# Superexchange as a rigorous lower bound: the out-of-plane π electrons of the propargyl radical

The propargyl radical (C₃H₃, SMILES C#C[CH2], with its heavy atoms numbered from the left). Bond lengths in Å: C1–C2 1.22. We keep 3 electrons in 3 atom-centred combinations of ROHF/cc-pVDZ orbitals of the doublet, and freeze the other 18. They are 1 = p(C1), 2 = p(C2), 3 = p(C3). Only the Coulomb integrals (pp|qq) are kept, and the mean field of the others is included in h.

H = Σ h_pq E_pq + ½ Σ (pq|rs) (E_pq E_rs − δ_qr E_ps), where E_pq = a†_p↑ a_q↑ + a†_p↓ a_q↓. It is defined by these rounded integrals, in units of 10 millihartree, with h_pq = h_qp and (pq|rs) = (qp|rs) = (rs|pq). Any others are zero.
h11 = −90, h22 = −104, h33 = −91, h12 = −18, h13 = 4, h23 = −15
(11|11) = 61, (11|22) = 36, (11|33) = 19, (22|22) = 65, (22|33) = 33, (33|33) = 58

Proved bounds are rounded outwards, and the gaps between them come from the printed numbers. Means, estimates and other approximate numbers below are rounded one at a time, so a list of them can miss its exact total in the last digit, and one that shows as zero may just be small. The bounds and gains that are used to compare choices come from unrounded coefficients, so a proof with rounded ones can differ from them. Choices that are combined are tuned again together, so their gains do not simply add.

The aim is to bound the lowest energy E of 3 electrons from below, starting from the limit of weak hopping. Write n_p = E_pp, T_pq = E_pq + E_qp and S_p for the spin in orbital p, with numbers in place of subscripts, as in T12.

## Charges, spins and hops

H = D − 18 T12 + 4 T13 − 15 T23,
where D depends only on the occupations. It is Σ h_pp n_p, plus (pp|pp) for each doubly occupied orbital, plus (pp|qq) n_p n_q for each p < q.

Writing the occupations of orbitals 1 to 3 in a row, D is lowest for 111, where it is −197. If the hops t T_pq between two singly occupied orbitals lead to occupations that are higher by Δ and Δ′, second-order perturbation theory lowers their singlet by J ≈ 2t²/Δ + 2t²/Δ′. That is Anderson's superexchange, which is an estimate and not a bound.

| hop | t | rise in D | estimated J |
| --- | --- | --- | --- |
| T12 | −18 | 25 (to 201), 29 (to 021) | 48.26 |
| T13 | 4 | 46 (to 210), 35 (to 012) | 1.61 |
| T23 | −15 | 36 (to 120), 21 (to 102) | 33.93 |

## A trial state

H is small enough to diagonalize numerically, so we use the ground state to choose the total spin and up to six ways to pair the spins. Start from a spin state Φ with the occupations 111, creating the electrons in the order of their orbitals. A bracket [pq] means that the spins of p and q are ↑↓ − ↓↑, and any other lone spin is up. Then mix in the hops, with amplitudes that are tuned between 0 and twice the estimate −t/Δ, and rounded:
Φ = 5[12] − 2[13]
X = 0.57 E12 + 0.56 E21 − 0.17 E13 + 0.38 E23 + 0.48 E32
ψ = (1 + X + X²/2) Φ
Summing exactly over its determinants gives, for the main couplings and hops,
⟨S1·S2⟩ ≈ −0.39, ⟨S2·S3⟩ ≈ −0.23
⟨T12⟩ ≈ 1.49, ⟨T23⟩ ≈ 1.02
The hops contribute −42.036 to its energy and the rest of H −186.705, both rounded up, so E ≤ −228.74.

## Completing the square on each hop

When orbitals p and q hold two electrons, T_pq connects only their singlet |s⟩ to |20⟩ and |02⟩, each with the amplitude √2. For any α, α′ > 0 take the vectors x = α|20⟩ + √2 t|s⟩ and y = α′|02⟩ + √2 t|s⟩. The nonnegative operator xx†/α + yy†/α′ is then that part of t T_pq, plus α|20⟩⟨20| + α′|02⟩⟨02| + J|s⟩⟨s|. When they hold one or three electrons, T_pq has the eigenvalues ±1, so t T_pq + |t| ≥ 0. Altogether,
t T_pq ≥ −F(n_p, n_q) − J |s⟩⟨s|, with J = 2t²/α + 2t²/α′,
where F(2, 0) = α, F(0, 2) = α′, F = |t| when n_p + n_q is odd, and F = 0 otherwise. On singly occupied orbitals |s⟩⟨s| = ¼ − S_p·S_q.

A larger α gives a smaller J, but it is taken from the energy of the ionic occupations, which mustn't sink below the rest. So α can be about Δ, less |t| for each other hop that the transfer leaves with an odd number of electrons, plus the spin energy that the transfer destroys. Occupations with two transfers limit the sum of two α, and at a fixed sum, Σ t²/α is least with each α in proportion to |t|. These values were tuned numerically, and each J is rounded up. To allow for rounding, the tuning for a proof keeps 1.5 millihartree to spare on all the occupations but those of Φ.

| hop | Σ of the sizes of the other hops at its ends | α | α′ | J |
| --- | --- | --- | --- | --- |
| T12 | 19 | 43 | 47 | 28.86 |
| T13 | 33 | 50 | 39 | 1.47 |
| T23 | 22 | 51 | 36 | 21.33 |

Now H is at least D − Σ F plus spin terms. These are −J/4 for each hop whose orbitals are both singly occupied, and the Heisenberg model
28.86 S1·S2 + 1.47 S1·S3 + 21.33 S2·S3

## Bounding the spins

Each S_p·S_q lies between −¾ and ¼, which gives about −38.75. But a spin can't satisfy all its couplings at once, so split the model into clusters and bound each whole. Three spins with the couplings a, b and c have their lowest doublet at −(a + b + c)/4 − ½ √(a² + b² + c² − ab − bc − ca), because adding (a + b + c)/4 leaves an operator whose square is constant on doublets.

- 28.86 S1·S2 + 1.47 S1·S3 + 21.33 S2·S3 has a, b, c = 28.86, 1.47, 21.33, so the lowest doublet is near −25.17 and the state with all spins up near 12.92. It is at least −25.17.

With −J/4 for each hop between lone spins, summed and rounded down, the spin terms in 111 are at least −25.17 − 12.92 = −38.09.

## Checking the occupations

An empty or doubly occupied orbital has no spin, so it drops out of its clusters, and what is left of each is bounded in the same way, rounding down. What remains is a classical problem: to find the lowest total among the 7 ways to occupy the orbitals. The closest contenders are these.

| occupations | D − D(111) | Σ F | spin terms, at least | total |
| --- | --- | --- | --- | --- |
| 111 | 0 | 0 | −38.09 | −38.09 |
| 102 | 21 | 58 | 0 | −37 |
| 201 | 25 | 62 | 0 | −37 |
| 021 | 29 | 66 | 0 | −37 |
| 012 | 35 | 72 | 0 | −37 |
| 120 | 36 | 73 | 0 | −37 |
| 210 | 46 | 83 | 0 | −37 |

Hence E ≥ −197 − 38.09 = −235.09.

The lower bound is at most 6.35 below the upper bound. Evaluating each nonnegative part in ψ shows where that slack lies.

| part | slack |
| --- | --- |
| the squares for T12 | 1.28 |
| the squares for T13 | 3.06 |
| the squares for T23 | 1.61 |
| the bounds on the spin terms | 0.01 |
| occupations whose total isn't the lowest | 0.39 |

## Result

So −235.09 ≤ E ≤ −228.74 is proved for this Hamiltonian. The window is 6.35 wide (about 64 millihartree). Diagonalizing in floating point gives E ≈ −228.97, which isn't part of the proof.

# The same method for the out-of-plane π electrons of the propargyl radical with its C1–C2 bond stretched to 1.40 Å

The propargyl radical (C₃H₃, SMILES C#C[CH2], with its heavy atoms numbered from the left), with its C1–C2 bond stretched from 1.22 to 1.40 Å. Bond lengths in Å: C2–C3 1.35. We keep 3 electrons in 3 atom-centred combinations of ROHF/cc-pVDZ orbitals of the doublet, and freeze the other 18. They are 1 = p(C1), 2 = p(C2), 3 = p(C3). Only the Coulomb integrals (pp|qq) are kept, and the mean field of the others is included in h.

H = Σ h_pq E_pq + ½ Σ (pq|rs) (E_pq E_rs − δ_qr E_ps), where E_pq = a†_p↑ a_q↑ + a†_p↓ a_q↓. It is defined by these rounded integrals, in units of 10 millihartree, with h_pq = h_qp and (pq|rs) = (qp|rs) = (rs|pq). Any others are zero.
h11 = −86, h22 = −102, h33 = −92, h12 = −14, h13 = 4, h23 = −15
(11|11) = 58, (11|22) = 32, (11|33) = 18, (22|22) = 63, (22|33) = 33, (33|33) = 59

The aim is to bound the lowest energy E of 3 electrons from below, starting from the limit of weak hopping.

## Charges, spins and hops

H = D − 14 T12 + 4 T13 − 15 T23,
where D depends only on the occupations. It is Σ h_pp n_p, plus (pp|pp) for each doubly occupied orbital, plus (pp|qq) n_p n_q for each p < q.

Writing the occupations of orbitals 1 to 3 in a row, D is lowest for 111, where it is −197.

| hop | t | rise in D | estimated J |
| --- | --- | --- | --- |
| T12 | −14 | 27 (to 201), 30 (to 021) | 27.59 |
| T13 | 4 | 45 (to 210), 36 (to 012) | 1.60 |
| T23 | −15 | 34 (to 120), 22 (to 102) | 33.69 |

## A trial state

H is small enough to diagonalize numerically, so we use the ground state to choose the total spin and up to six ways to pair the spins. Start from a spin state Φ with the occupations 111, creating the electrons in the order of their orbitals. A bracket [pq] means that the spins of p and q are ↑↓ − ↓↑, and any other lone spin is up. Then mix in the hops, with amplitudes that are tuned between 0 and twice the estimate −t/Δ, and rounded:
Φ = 10[23] − 9[12]
X = 0.41 E12 + 0.43 E21 − 0.22 E31 + 0.47 E23 + 0.59 E32
ψ = (1 + X + X²/2) Φ
Summing exactly over its determinants gives, for the main couplings and hops,
⟨S1·S2⟩ ≈ −0.28, ⟨S2·S3⟩ ≈ −0.36
⟨T12⟩ ≈ 1.13, ⟨T13⟩ ≈ −0.01, ⟨T23⟩ ≈ 1.38
The hops contribute −36.49 to its energy and the rest of H −186.79, both rounded up, so E ≤ −223.28.

## Completing the square on each hop

These values were tuned numerically, and each J is rounded up.

| hop | Σ of the sizes of the other hops at its ends | α | α′ | J |
| --- | --- | --- | --- | --- |
| T12 | 19 | 39 | 42 | 19.39 |
| T13 | 29 | 47 | 38 | 1.53 |
| T23 | 18 | 47 | 35 | 22.44 |

Now H is at least D − Σ F plus spin terms. These are −J/4 for each hop whose orbitals are both singly occupied, and the Heisenberg model
19.39 S1·S2 + 1.53 S1·S3 + 22.44 S2·S3

## Bounding the spins

Each S_p·S_q lies between −¾ and ¼, which gives about −32.52. But a spin can't satisfy all its couplings at once, so split the model into clusters and bound each whole.

- 19.39 S1·S2 + 1.53 S1·S3 + 22.44 S2·S3 has a, b, c = 19.39, 1.53, 22.44, so the lowest doublet is near −20.62 and the state with all spins up near 10.84. It is at least −20.63.

With −J/4 for each hop between lone spins, summed and rounded down, the spin terms in 111 are at least −20.63 − 10.84 = −31.47.

## Checking the occupations

What remains is a classical problem: to find the lowest total among the 7 ways to occupy the orbitals. The closest contenders are these.

| occupations | D − D(111) | Σ F | spin terms, at least | total |
| --- | --- | --- | --- | --- |
| 111 | 0 | 0 | −31.47 | −31.47 |
| 102 | 22 | 53 | 0 | −31 |
| 201 | 27 | 58 | 0 | −31 |
| 021 | 30 | 61 | 0 | −31 |
| 120 | 34 | 65 | 0 | −31 |
| 012 | 36 | 67 | 0 | −31 |
| 210 | 45 | 76 | 0 | −31 |

Hence E ≥ −197 − 31.47 = −228.47.

The lower bound is at most 5.19 below the upper bound.

| part | slack |
| --- | --- |
| the squares for T12 | 1.27 |
| the squares for T13 | 2.72 |
| the squares for T23 | 1.03 |
| the bounds on the spin terms | 0.01 |
| occupations whose total isn't the lowest | 0.17 |
| rounding of the total and of the rows above | −0.01 |

## Result

So −228.47 ≤ E ≤ −223.28 is proved for this Hamiltonian. The window is 5.19 wide (about 52 millihartree). Diagonalizing in floating point gives E ≈ −223.36, which isn't part of the proof.

# The same method for the out-of-plane π electrons of the propargyl radical with its C1–C2 bond stretched to 1.90 Å

The propargyl radical (C₃H₃, SMILES C#C[CH2], with its heavy atoms numbered from the left), with its C1–C2 bond stretched from 1.22 to 1.90 Å. Bond lengths in Å: C2–C3 1.35. We keep 3 electrons in 3 atom-centred combinations of ROHF/cc-pVDZ orbitals of the doublet, and freeze the other 18. They are 1 = p(C1), 2 = p(C2), 3 = p(C3). Only the Coulomb integrals (pp|qq) are kept, and the mean field of the others is included in h.

H = Σ h_pq E_pq + ½ Σ (pq|rs) (E_pq E_rs − δ_qr E_ps), where E_pq = a†_p↑ a_q↑ + a†_p↓ a_q↓. It is defined by these rounded integrals, in units of 10 millihartree, with h_pq = h_qp and (pq|rs) = (qp|rs) = (rs|pq). Any others are zero.
h11 = −80, h22 = −98, h33 = −90, h12 = −6, h13 = 2, h23 = −15
(11|11) = 57, (11|22) = 25, (11|33) = 16, (22|22) = 62, (22|33) = 33, (33|33) = 60

The aim is to bound the lowest energy E of 3 electrons from below, starting from the limit of weak hopping.

## Charges, spins and hops

H = D − 6 T12 + 2 T13 − 15 T23,
where D depends only on the occupations. It is Σ h_pp n_p, plus (pp|pp) for each doubly occupied orbital, plus (pp|qq) n_p n_q for each p < q.

Writing the occupations of orbitals 1 to 3 in a row, D is lowest for 111, where it is −194.

| hop | t | rise in D | estimated J |
| --- | --- | --- | --- |
| T12 | −6 | 33 (to 201), 36 (to 021) | 4.18 |
| T13 | 2 | 43 (to 210), 42 (to 012) | 0.38 |
| T23 | −15 | 30 (to 120), 26 (to 102) | 32.31 |

## A trial state

H is small enough to diagonalize numerically, so we use the ground state to choose the total spin and up to six ways to pair the spins. Start from a spin state Φ with the occupations 111, creating the electrons in the order of their orbitals. A bracket [pq] means that the spins of p and q are ↑↓ − ↓↑, and any other lone spin is up. Then mix in the hops, with amplitudes that are tuned between 0 and twice the estimate −t/Δ, and rounded:
Φ = 10[23] − [12]
X = 0.18 E12 + 0.2 E21 − 0.05 E13 − 0.05 E31 + 0.44 E23 + 0.48 E32
ψ = (1 + X + X²/2) Φ
Summing exactly over its determinants gives, for the main couplings and hops,
⟨S1·S2⟩ ≈ −0.05, ⟨S2·S3⟩ ≈ −0.52
⟨T12⟩ ≈ 0.32, ⟨T23⟩ ≈ 1.78
The hops contribute −28.798 to its energy and the rest of H −185.305, both rounded up, so E ≤ −214.10.

## Completing the square on each hop

These values were tuned numerically, and each J is rounded up.

| hop | Σ of the sizes of the other hops at its ends | α | α′ | J |
| --- | --- | --- | --- | --- |
| T12 | 17 | 38 | 41 | 3.66 |
| T13 | 21 | 44 | 43 | 0.37 |
| T23 | 8 | 44 | 40 | 21.48 |

Now H is at least D − Σ F plus spin terms. These are −J/4 for each hop whose orbitals are both singly occupied, and the Heisenberg model
3.66 S1·S2 + 0.37 S1·S3 + 21.48 S2·S3

## Bounding the spins

Each S_p·S_q lies between −¾ and ¼, which gives about −19.13. But a spin can't satisfy all its couplings at once, so split the model into clusters and bound each whole.

- 3.66 S1·S2 + 0.37 S1·S3 + 21.48 S2·S3 has a, b, c = 3.66, 0.37, 21.48, so the lowest doublet is near −16.21 and the state with all spins up near 6.38. It is at least −16.22.

With −J/4 for each hop between lone spins, summed and rounded down, the spin terms in 111 are at least −16.22 − 6.38 = −22.6.

## Checking the occupations

What remains is a classical problem: to find the lowest total among the 7 ways to occupy the orbitals. The closest contenders are these.

| occupations | D − D(111) | Σ F | spin terms, at least | total |
| --- | --- | --- | --- | --- |
| 111 | 0 | 0 | −22.6 | −22.6 |
| 102 | 26 | 48 | 0 | −22 |
| 120 | 30 | 52 | 0 | −22 |
| 201 | 33 | 55 | 0 | −22 |
| 021 | 36 | 58 | 0 | −22 |
| 012 | 42 | 64 | 0 | −22 |
| 210 | 43 | 65 | 0 | −22 |

Hence E ≥ −194 − 22.6 = −216.6.

The lower bound is at most 2.50 below the upper bound.

| part | slack |
| --- | --- |
| the squares for T12 | 1.27 |
| the squares for T13 | 0.82 |
| the squares for T23 | 0.21 |
| the bounds on the spin terms | 0.01 |
| occupations whose total isn't the lowest | 0.18 |
| rounding of the total and of the rows above | 0.01 |

## Result

So −216.60 ≤ E ≤ −214.10 is proved for this Hamiltonian. The window is 2.50 wide (about 25 millihartree). Diagonalizing in floating point gives E ≈ −214.11, which isn't part of the proof.

# The same method for the π electrons of the pentadienyl radical with its C4–C5 bond stretched to 2.75 Å

The pentadienyl radical (C₅H₇, SMILES C=C[CH]C=C, with its heavy atoms numbered from the left), with its C4–C5 bond stretched from 1.35 to 2.75 Å. Bond lengths in Å: C1–C2 1.35; C3–C4 1.40. We keep 5 electrons in 5 atom-centred combinations of ROHF/6-31G* orbitals of the doublet, and freeze the other 32. They are 1 = p(C1), 2 = p(C2), 3 = p(C3), 4 = p(C4), 5 = p(C5). Only the Coulomb integrals (pp|qq) are kept, and the mean field of the others is included in h.

H = Σ h_pq E_pq + ½ Σ (pq|rs) (E_pq E_rs − δ_qr E_ps), where E_pq = a†_p↑ a_q↑ + a†_p↓ a_q↓. It is defined by these rounded integrals, in units of 10 millihartree, with h_pq = h_qp and (pq|rs) = (qp|rs) = (rs|pq). Any others are zero.
h11 = −113, h22 = −132, h33 = −136, h44 = −123, h55 = −90, h12 = −15, h13 = 1, h14 = 1, h23 = −14, h24 = 1, h34 = −14, h45 = −2
(11|11) = 60, (11|22) = 33, (11|33) = 20, (11|44) = 14, (11|55) = 9, (22|22) = 63, (22|33) = 32, (22|44) = 20, (22|55) = 10, (33|33) = 62, (33|44) = 33, (33|55) = 14, (44|44) = 60, (44|55) = 18, (55|55) = 57

The aim is to bound the lowest energy E of 5 electrons from below, starting from the limit of weak hopping.

## Charges, spins and hops

H = D − 15 T12 + T13 + T14 − 14 T23 + T24 − 14 T34 − 2 T45,
where D depends only on the occupations. It is Σ h_pp n_p, plus (pp|pp) for each doubly occupied orbital, plus (pp|qq) n_p n_q for each p < q.

Writing the occupations of orbitals 1 to 5 in a row, D is lowest for 11111, where it is −391.

| hop | t | rise in D | estimated J |
| --- | --- | --- | --- |
| T12 | −15 | 27 (to 20111), 30 (to 02111) | 31.67 |
| T13 | 1 | 40 (to 21011), 42 (to 01211) | 0.10 |
| T14 | 1 | 47 (to 21101), 45 (to 01121) | 0.09 |
| T23 | −14 | 31 (to 12011), 30 (to 10211) | 25.71 |
| T24 | 1 | 44 (to 12101), 39 (to 10121) | 0.10 |
| T34 | −14 | 30 (to 11201), 26 (to 11021) | 28.14 |
| T45 | −2 | 43 (to 11120), 38 (to 11102) | 0.40 |

## A trial state

H is small enough to diagonalize numerically, so we use the ground state to choose the total spin and up to six ways to pair the spins. Start from a spin state Φ with the occupations 11111, creating the electrons in the order of their orbitals. A bracket [pq] means that the spins of p and q are ↑↓ − ↓↑, and any other lone spin is up. Then mix in the hops, with amplitudes that are tuned between 0 and twice the estimate −t/Δ, and rounded:
Φ = 5[12][34] − [13][24]
X = 0.38 E12 + 0.37 E21 − 0.05 E13 − 0.04 E14 − 0.04 E41 + 0.31 E23 + 0.32 E32 − 0.05 E42 + 0.35 E34 + 0.37 E43 + 0.04 E45 + 0.05 E54
ψ = (1 + X + X²/2) Φ
Summing exactly over its determinants gives, for the main couplings and hops,
⟨S1·S2⟩ ≈ −0.53, ⟨S2·S3⟩ ≈ −0.11, ⟨S3·S4⟩ ≈ −0.53
⟨T12⟩ ≈ 1.52, ⟨T23⟩ ≈ 0.61, ⟨T34⟩ ≈ 1.49
The hops contribute −52.645 to its energy and the rest of H −377.615, both rounded up, so E ≤ −430.26.

## Completing the square on each hop

These values were tuned numerically, and each J is rounded up.

| hop | Σ of the sizes of the other hops at its ends | α | α′ | J |
| --- | --- | --- | --- | --- |
| T12 | 17 | 38 | 38 | 23.69 |
| T13 | 44 | 19 | 23 | 0.2 |
| T14 | 33 | 2 | 2 | 2 |
| T23 | 31 | 28 | 29 | 27.52 |
| T24 | 46 | 18 | 13 | 0.27 |
| T34 | 19 | 36 | 35 | 22.09 |
| T45 | 16 | 40 | 33 | 0.45 |

Now H is at least D − Σ F plus spin terms. These are −J/4 for each hop whose orbitals are both singly occupied, and the Heisenberg model
23.69 S1·S2 + 0.2 S1·S3 + 2 S1·S4 + 27.52 S2·S3 + 0.27 S2·S4 + 22.09 S3·S4 + 0.45 S4·S5

## Bounding the spins

Each S_p·S_q lies between −¾ and ¼, which gives about −57.17. But a spin can't satisfy all its couplings at once, so split the model into clusters and bound each whole. The formula for three spins also gives the lowest singlet of four spins, with a, b, c = J12 + J34, J13 + J24, J14 + J23 in terms of their couplings. Every level of four spins that isn't a singlet appears among the four states with one spin down.

The α were tuned for the clusters 1234 and 1345, which came from an earlier search like the one below, but with the estimated J. Now search again with the tuned J, among the four connected sets of four spins.

| cluster of spins | its couplings, bounded separately | their mean in ψ | their lowest eigenvalue |
| --- | --- | --- | --- |
| 1234 | −56.83 | −27.50 | −38.82 |
| 1245 | −19.81 | −12.72 | −18.13 |
| 1345 | −18.56 | −12.04 | −16.60 |
| 2345 | −37.75 | −14.78 | −25.22 |

The cluster 1234 gains the most. The table has at most the nine best, and only those are tried below. Clusters that overlap must share the couplings that they have in common, and the best shares are found numerically.
A further cluster would now gain: 1245, 0.05; 1345, 0.30; 2345, 0.19. That is too little, so stop there.

- 23.69 S1·S2 + 0.2 S1·S3 + 2 S1·S4 + 27.52 S2·S3 + 0.27 S2·S4 + 22.09 S3·S4 has a, b, c = 45.78, 0.47, 29.52, so the lowest singlet is near −38.82, the lowest state with one spin down near −24.47 and the state with all spins up near 18.94. It is at least −38.83.
- 0.45 S4·S5 ≥ −0.34

These add up to −39.17, and the lowest eigenvalue of their sum is about −38.82 (computed). With −J/4 for each hop between lone spins, summed and rounded down, the spin terms in 11111 are at least −39.17 − 19.06 = −58.23.

## Checking the occupations

What remains is a classical problem: to find the lowest total among the 51 ways to occupy the orbitals. The closest contenders are these.

| occupations | D − D(11111) | Σ F | spin terms, at least | total |
| --- | --- | --- | --- | --- |
| 11111 | 0 | 0 | −58.23 | −58.23 |
| 02021 | 50 | 105 | 0 | −55 |
| 20201 | 51 | 107 | 0 | −56 |
| 10202 | 59 | 115 | 0 | −56 |
| 02102 | 63 | 118 | 0 | −55 |
| 20120 and one more with the same numbers | 65 | 120 | 0 | −55 |
| 01202 | 66 | 122 | 0 | −56 |
| 21020 | 69 | 124 | 0 | −55 |

The other 42 have totals of at least −51.7. Hence E ≥ −391 − 58.23 = −449.23.

The lower bound is at most 18.97 below the upper bound.

| part | slack |
| --- | --- |
| the squares for T12 | 2.61 |
| the squares for T23 | 4.82 |
| the squares for T34 | 2.71 |
| the squares for the weaker hops | 3.29 |
| the bounds on the spin terms | 0.85 |
| occupations whose total isn't the lowest | 4.69 |

## Letting α depend on the other orbitals

A transfer can cost much less once other electrons have moved, and a single α has to respect the cheapest case. Keep to six hops between lone spins, taking the strongest first. The least rise in D for each of these, first from 11111 and then from any occupations with one electron at each of its ends, is: T12, 27 and 16; T13, 40 and 20; T14, 45 and 19; T23, 30 and 4; T34, 26 and 10; T45, 38 and 24.

The other orbitals' occupations commute with T_pq, so its squares may depend on them. When they differ from those in 11111, use other values β and β′ in place of α and α′. The singlet then costs 2t²/β + 2t²/β′, and any excess over J, rounded up, becomes F(1, 1).

With everything optimized again and nothing rounded, the bound would be about −448.23 without any β. From there, using β for one hop would gain (computed, not proved): T12, 3.19; T13, 0.00; T14, 1.34; T23, 6.67; T34, 3.22; T45, 0.04. Doing it for all of these would gain 6.84. A hop can help with others though not alone, so start from all of them, and leave out each in turn, smallest gain first, if nine tenths of that total remains. Do it for T23.

| hop | α | α′ | J | β, β′ and F(1, 1) |
| --- | --- | --- | --- | --- |
| T12 | 38 | 41 | 22.82 | none |
| T13 | 17 | 17 | 0.24 | none |
| T14 | 3.4 | 3.4 | 1.18 | none |
| T23 | 48 | 47 | 16.51 | 18, 18, 27.05 |
| T24 | 17 | 17 | 0.24 | none |
| T34 | 38 | 34 | 21.85 | none |
| T45 | 22 | 17 | 0.84 | none |

The clusters become
- 22.82 S1·S2 + 0.24 S1·S3 + 1.18 S1·S4 + 16.51 S2·S3 + 0.24 S2·S4 + 21.85 S3·S4 has a, b, c = 44.67, 0.48, 17.69, so the lowest singlet is near −35.00, the lowest state with one spin down near −17.89 and the state with all spins up near 15.71. It is at least −35.01.
- 0.84 S4·S5 ≥ −0.63

With −J/4 for each hop between lone spins, summed and rounded down, the spin terms in 11111 are at least −35.64 − 15.92 = −51.56.

| occupations | D − D(11111) | Σ F | spin terms, at least | total |
| --- | --- | --- | --- | --- |
| 11111 | 0 | 0 | −51.56 | −51.56 |
| 11021 | 26 | 53 | −22.83 | −49.83 |
| 20111 | 27 | 55 | −22.7 | −50.7 |
| 11201 | 30 | 57 | −22.83 | −49.83 |
| 02111 | 30 | 58 | −22.7 | −50.7 |
| 10211 | 30 | 78 | −2.03 | −50.03 |
| 12011 | 31 | 79 | −2.03 | −50.03 |
| 11102 | 38 | 60.05 | −29.89 | −51.94 |
| 11120 | 43 | 65.05 | −29.89 | −51.94 |
| 20021 | 59 | 108 | 0 | −49 |

The other 41 have totals of at least −49. Hence E ≥ −391 − 51.94 = −442.94.

The lower bound is at most 12.68 below the upper bound.

| part | slack |
| --- | --- |
| the squares for T12 | 2.29 |
| the squares for T23 | 2.42 |
| the squares for T34 | 2.62 |
| the squares for the weaker hops | 3.07 |
| the bounds on the spin terms | 0.51 |
| occupations whose total isn't the lowest | 1.77 |

## Result

So −442.94 ≤ E ≤ −430.26 is proved for this Hamiltonian. The window is 12.68 wide (about 127 millihartree). Diagonalizing in floating point gives E ≈ −432.59, which isn't part of the proof.